Two-sided bounds on the three lowest ³Fᵉ levels of the two-electron ion with Z = 1.25

Two electrons move in continuous space around a fixed nucleus of charge 1.25. In atomic units,
H = p₁²/2 + p₂²/2 − 1.25/r₁ − 1.25/r₂ + 1/r₁₂.
The ³Fᵉ sector has L = 3, even parity and antisymmetry in the positions of 1 and 2. It has no s orbitals, so its continuum starts at E∞ = −0.1953125, the 2p energy of the one-electron ion. Enclose its lowest levels E₁ ≤ E₂ ≤ E₃, relative to the binding energies Bₖ = E∞ − Eₖ.

Bounds and the final ranges are rounded outwards (lower ends down, upper ends up). Gaps, shortfalls and percentages come from the printed numbers, unless stated otherwise.

Dropping the repulsion. Removing the positive term 1/r₁₂ lowers every level and leaves the hydrogenic energies −0.78125/n₁² − 0.78125/n₂², of which those with both particles above 2p lie in the continuum. So E₁ ≥ −0.24414063 (2p4f), E₂ ≥ −0.22656250 (2p5f), E₃ ≥ −0.21701389 (2p6f) and E₄ ≥ −0.21125638 (2p7f). These products are antisymmetrized and coupled to L = 3. The radial functions begin 2p ∝ r exp(−0.625r), 4f ∝ r³ exp(−0.3125r), 5f ∝ r³(1 − 0.0625r) exp(−0.25r), 6f ∝ r³(1 − (5/48)r + 0.00241r²) exp(−(5/24)r) and 7f ∝ r³(1 − 0.134r + 0.00531r² − 6.33e-5r³) exp(−(5/28)r).

Bazley's projection. Part of the repulsion can be put back: summed over the lowest j of these states, Cauchy–Schwarz gives 1/r₁₂ ≥ Σ |m⟩(D⁻¹)ₘₙ⟨n| with Dₘₙ = ⟨m|r₁₂|n⟩. For 2p4f, 2p5f, 2p6f and 2p7f,
D ≈ [15.0, −4.12, −1.49, −0.836; −4.12, 25.6, −7.10, −2.66; −1.49, −7.10, 38.7, −10.4; −0.836, −2.66, −10.4, 54.2],
D⁻¹ ≈ [0.0711, 0.0134, 0.00598, 0.00290; 0.0134, 0.0444, 0.00980, 0.00427; 0.00598, 0.00980, 0.0295, 0.00624; 0.00290, 0.00427, 0.00624, 0.0199],
whose diagonal keeps 94%, 91%, 87% and 79% of their mean repulsions 0.0756, 0.0487, 0.0340 and 0.0251. Adding such a matrix, unrounded, to the j energies and diagonalizing gives the bounds below, for some of the j tried. States left out keep their energies, and are named in brackets where they set a bound.
j | up to | E₁ ≥ | E₂ ≥ | E₃ ≥ | E₄ ≥
1 | 2p4f | −0.22656250 (2p5f) | −0.21701389 (2p6f) | −0.21125638 (2p7f) | −0.20751954 (2p8f)
2 | 2p5f | −0.21701389 (2p6f) | −0.21125638 (2p7f) | −0.20751954 (2p8f) | −0.20495757 (2p9f)
3 | 2p6f | −0.21125638 (2p7f) | −0.20751954 (2p8f) | −0.20495757 (2p9f) | −0.20312500 (2p10f)
4 | 2p7f | −0.20751954 (2p8f) | −0.20495757 (2p9f) | −0.20312500 (2p10f) | −0.20176912 (2p11f)
5 | 2p8f | −0.20495757 (2p9f) | −0.20312500 (2p10f) | −0.20176912 (2p11f) | −0.20073785 (2p12f)
25 | 2p28f | −0.19731281 | −0.19658659 | −0.19624146 (2p29f) | −0.19619447
26 | 2p29f | −0.19731281 | −0.19658659 | −0.19619447 | −0.19618056 (2p30f)
28 | 2p31f | −0.19731281 | −0.19658659 | −0.19619447 | −0.19607544 (2p32f)
30 | 2p33f | −0.19731281 | −0.19658659 | −0.19619447 | −0.19598833 (2p34f)
31 | 2p34f | −0.19731281 | −0.19658659 | −0.19619447 | −0.19595900
33 | 2p36f | −0.19731281 | −0.19658659 | −0.19619447 | −0.19595900

Temple and Lehmann. Take the bound on E₄ as ρ = −0.195959. No level lies between E₃ and ρ, so (H − E₃)(H + 0.195959) ≥ 0. Any ψ with ⟨H⟩ < −0.195959 and variance σ² then gives E₃ ≥ ⟨H⟩ − σ²/(−0.195959 − ⟨H⟩). Temple's bound uses the third Rayleigh–Ritz function, and Lehmann's the function that maximizes the right-hand side, among
ψ = [Aw₂²P(Ω) + Aw₁w₂P(Ω − 2) + Aw₁²P(Ω − 4)] exp(−0.625r₁ − 0.037r₂) + [Aw₂²P(Ω − 2) + Aw₁w₂P(Ω − 3)] exp(−0.48r₁ − 0.48r₂) − (1 ↔ 2),
where wⱼ = xⱼ + iyⱼ, A = w₁z₂ − z₁w₂, and each P(n) is any polynomial of degree n in r₁, r₂, r₁₂ (absent for n < 0). For φ = Aw₂² exp(−0.625r₁ − 0.037r₂), with θᵢ the angle at particle i,
Hφ/φ ≈ −0.195997 − 1.102/r₂ + 1/r₁₂,
[H, r₁₂]φ/φ ≈ −6/r₁₂ + 0.625 cos θ₁ + 0.037 cos θ₂ + 2w₁/(w₂r₁₂),
so a factor 1 + 0.25r₁₂ cancels φ's pole at r₁₂ = 0. The table gives the Ritz upper bound, that function's variance, the two lower bounds, and the gap from Lehmann to Ritz.
Ω | terms | Ritz | σ² | Temple | Lehmann | gap/B₃ | seconds
1 | 4 | −0.06647 | 0.00340 | – | – | – | 0.02
2 | 12 | −0.19616 | 7.98e-8 | −0.19656 | −0.19633 | 0.19 | 0.07
3 | 29 | −0.196184 | 1.315e-7 | −0.19677 | −0.196214 | 0.034 | 0.2
4 | 59 | −0.1961879 | 1.126e-7 | −0.19668 | −0.1961940 | 0.0070 | 0.4
5 | 107 | −0.1961885 | 6.465e-8 | −0.19648 | −0.1961938 | 0.0060 | 0.9
6 | 177 | −0.1961888 | 2.84e-8 | −0.19632 | −0.1961936 | 0.0055 | 2
7 | 274 | −0.1961889 | 9.95e-9 | −0.196233 | −0.1961932 | 0.0049 | 6
Up to Ω = 1 the Ritz value exceeds −0.195959, so no lower bound is given. Interval arithmetic certifies −0.1961932 ≤ E₃ ≤ −0.1961889, and the upper bound gives the scale B₃ ≈ 0.0008764.

A certificate of 10 terms:
ψ = (1 − 0.057r₂ − 0.0015r₁₂ + 0.00077r₂² + 0.000025r₂r₁₂ − 0.0000028r₂³ − 0.000000096r₂²r₁₂) Aw₂² exp(−0.625r₁ − 0.037r₂) + (0.00012r₁) Aw₁w₂ exp(−0.625r₁ − 0.037r₂) + (−0.76r₂ + 0.59r₁₂) Aw₂² exp(−0.48r₁ − 0.48r₂) − (1 ↔ 2)
has ⟨H⟩ ≈ −0.1960895 and σ² ≈ 1.63e-8. Subtracting 1.63e-8/0.0001305 gives E₃ ≥ −0.196215, which is 0.030 B₃ short of the upper bound. Refitting without each term in turn, with unrounded coefficients, multiplies the shortfall by 1.2, 1.9, 1.4, 3.1, 1.4, 5.0, 1.5, 1.0, 1.0, 1.0. With so few terms the bound is still weaker than Bazley's −0.19619447.

Lehmann's bound on E₃ at Ω = 5, with other proved values of ρ, each rounded down, and its shortfall from the upper bound −0.1961889:
level that ρ bounds, and how | ρ | E₃ ≥ | shortfall/B₃
E₄, Bazley, j = 26 | −0.19618056 | −0.19657 | 0.43
E₄, as above | −0.195959 | −0.1961938 | 0.0056

Level 2. The lower bound on E₃, rounded down, now serves as ρ = −0.196194, with
ψ = [Aw₂²P(Ω) + Aw₁w₂P(Ω − 2) + Aw₁²P(Ω − 4)] exp(−0.625r₁ − 0.044r₂) + [Aw₂²P(Ω − 2) + Aw₁w₂P(Ω − 3)] exp(−0.48r₁ − 0.48r₂) − (1 ↔ 2). Its first term has Hφ/φ ≈ −0.19628 − 1.074/r₂ + 1/r₁₂.
Ω | terms | Ritz | σ² | Temple | Lehmann | gap/B₂ | seconds
1 | 4 | −0.19653 | 1.54e-7 | −0.19699 | −0.19683 | 0.24 | 0.03
2 | 12 | −0.196571 | 2.24e-7 | −0.19717 | −0.196619 | 0.038 | 0.07
3 | 29 | −0.1965753 | 1.80e-7 | −0.19705 | −0.1965839 | 0.0068 | 0.2
4 | 59 | −0.1965763 | 1.04e-7 | −0.19685 | −0.1965837 | 0.0058 | 0.4
5 | 107 | −0.1965767 | 4.54e-8 | −0.19670 | −0.1965834 | 0.0053 | 1
6 | 177 | −0.1965769 | 1.53e-8 | −0.196617 | −0.1965827 | 0.0046 | 2
7 | 274 | −0.1965770 | 4.14e-9 | −0.196588 | −0.1965808 | 0.0030 | 6
At Ω = 2, by the unrounded values, Lehmann gives up about 1.5e-4 in ⟨H⟩ to cut σ² from 2.24e-7 to 4.50e-8. So −0.1965808 ≤ E₂ ≤ −0.1965770, and the upper bound gives the scale B₂ ≈ 0.001265.

A certificate of 9 terms:
ψ = (r₂ + 0.38r₁₂ + 0.073r₂² − 0.081r₁r₂ + 0.081r₁r₁₂ − 0.0019r₁₂² − 0.00084r₂³ + 0.00079r₁r₂² − 0.00079r₁r₂r₁₂) Aw₂² exp(−0.625r₁ − 0.044r₂) − (1 ↔ 2)
has ⟨H⟩ ≈ −0.19635629 and σ² ≈ 3.6987e-8. Subtracting 3.6987e-8/0.00016229 gives E₂ ≥ −0.1965842, which is 0.0057 B₂ short of the upper bound. Refitted without each term in turn, the shortfall grows by factors of 1.1, 1.9, 1.7, 1.9, 1.9, 2.0, 6.0, 2.0, 2.0.

What mattered for E₂. With the space at Ω = 5 restricted in one way at a time, the unrounded bounds lie this far from the unrounded Ritz value at Ω = 7, in units of B₂:
restriction | terms | Ritz above | Lehmann below
full space | 107 | 1.9e-4 | 0.0050
without exp(−0.48r₁ − 0.48r₂) | 80 | 5.0e-4 | 0.0052
no r₁₂ in P | 48 | 0.0015 | 0.026
even powers of r₁₂ in P | 68 | 8.1e-4 | 0.0060
P linear in r₁₂ | 78 | 2.0e-4 | 0.0051
P quadratic in r₁₂ | 95 | 1.9e-4 | 0.0050
only the factor Aw₂² | 76 | 2.1e-4 | 0.0051
exact cusps for each factor and exponential | 77 | 0.019 | 0.0054

Level 1. The lower bound on E₂, rounded down, now serves as ρ = −0.196581, with
ψ = [Aw₂²P(Ω) + Aw₁w₂P(Ω − 2) + Aw₁²P(Ω − 4)] exp(−0.625r₁ − 0.094r₂) + [Aw₂²P(Ω − 2) + Aw₁w₂P(Ω − 3)] exp(−0.48r₁ − 0.48r₂) − (1 ↔ 2). Its first term has Hφ/φ ≈ −0.19973 − 0.874/r₂ + 1/r₁₂.
Ω | terms | Ritz | σ² | Temple | Lehmann | gap/B₁ | seconds
0 | 1 | −0.19684 | 3.79e-6 | −0.212 | −0.212 | 7.7 | 0.02
1 | 4 | −0.19721 | 4.31e-7 | −0.19790 | −0.19783 | 0.31 | 0.02
2 | 12 | −0.197280 | 1.30e-7 | −0.19747 | −0.197360 | 0.040 | 0.07
3 | 29 | −0.1972917 | 3.17e-8 | −0.197337 | −0.197310 | 0.0092 | 0.2
4 | 59 | −0.1972933 | 5.37e-9 | −0.1973009 | −0.1972959 | 0.0013 | 0.4
5 | 107 | −0.19729348 | 6.10e-10 | −0.19729434 | −0.19729376 | 1.4e-4 | 1
6 | 177 | −0.1972934944 | 6.03e-11 | −0.197293580 | −0.197293522 | 1.4e-5 | 2
7 | 274 | −0.1972934953 | 5.16e-12 | −0.1972935026 | −0.1972934982 | 1.5e-6 | 5
So −0.1972934982 ≤ E₁ ≤ −0.1972934953, and the upper bound gives the scale B₁ ≈ 0.001981.

A certificate of 8 terms:
ψ = (1 + 0.057r₂ + 0.051r₁₂ − 0.0028r₁r₂ − 0.0013r₂r₁₂ + 0.0028r₁r₁₂ + 0.000026r₂³ + 0.00001r₂²r₁₂) Aw₂² exp(−0.625r₁ − 0.094r₂) − (1 ↔ 2)
has ⟨H⟩ ≈ −0.1972894 and σ² ≈ 2.58e-8. Subtracting 2.58e-8/0.0007084 gives E₁ ≥ −0.197326, which is 0.016 B₁ short of the upper bound. Refitted without each term in turn, the shortfall grows by factors of 1.7, 2.0, 2.6, 4.4, 1.8, 4.4, 7.5, 1.6. With so few terms the bound is still weaker than Bazley's −0.19731281.

Uncertified moments of three trial functions for E₁, where a cusp is the mean logarithmic slope of ψ/A at contact:
function | Ritz, Ω = 2 | Lehmann, Ω = 2 | Ritz, Ω = 7
⟨r₁⟩ = ⟨r₂⟩ | 35.58 | 34.56 | 37.30
⟨r₁₂⟩ | 67.31 | 65.26 | 70.73
⟨1/r₁₂⟩ | 0.01649 | 0.01690 | 0.01595
cusp in r₁ (Kato's value: −0.625) | −0.6249 | −0.6250 | −0.6250

Bazley's slack. At j = 33, with an eigenvector of about 0.603 2p7f − 0.542 2p6f − 0.441 2p8f + 0.30 2p5f + …, the bound E₁ ≥ −0.19731281 falls short of the best upper bound by 0.0097 B₁. By the unrounded bounds, adding the single state 3d² recovers 0.22% of the shortfall, 3p4f 0.27%, 3d4d 2.3%, 4p4f 0.042%, 4d² 0.79% and 4f² 0.0083%. These gains needn't add, and these states together recover 3.6%.

What follows. Far out, the outer electron feels −0.25/r, so B = 0.03125/ν² defines an effective quantum number ν. One unit of energy is about 27.211 eV, and the approximate values come from the lower ends. The last 3 columns show how far each lower bound falls short of the best upper one, divided by that level's scale.
k | Bₖ | ≈ Bₖ in eV | ν | no repulsion | Bazley | Lehmann
1 | 0.0019809953 to 0.0019809982 | 0.0539 | 3.971 to 3.972 | 24 | 0.0097 | 1.5e-6
2 | 0.0012645 to 0.0012683 | 0.0344 | 4.963 to 4.972 | 24 | 0.0076 | 0.0030
3 | 0.0008764 to 0.0008807 | 0.0238 | 5.95 to 5.98 | 24 | 0.0064 | 0.0049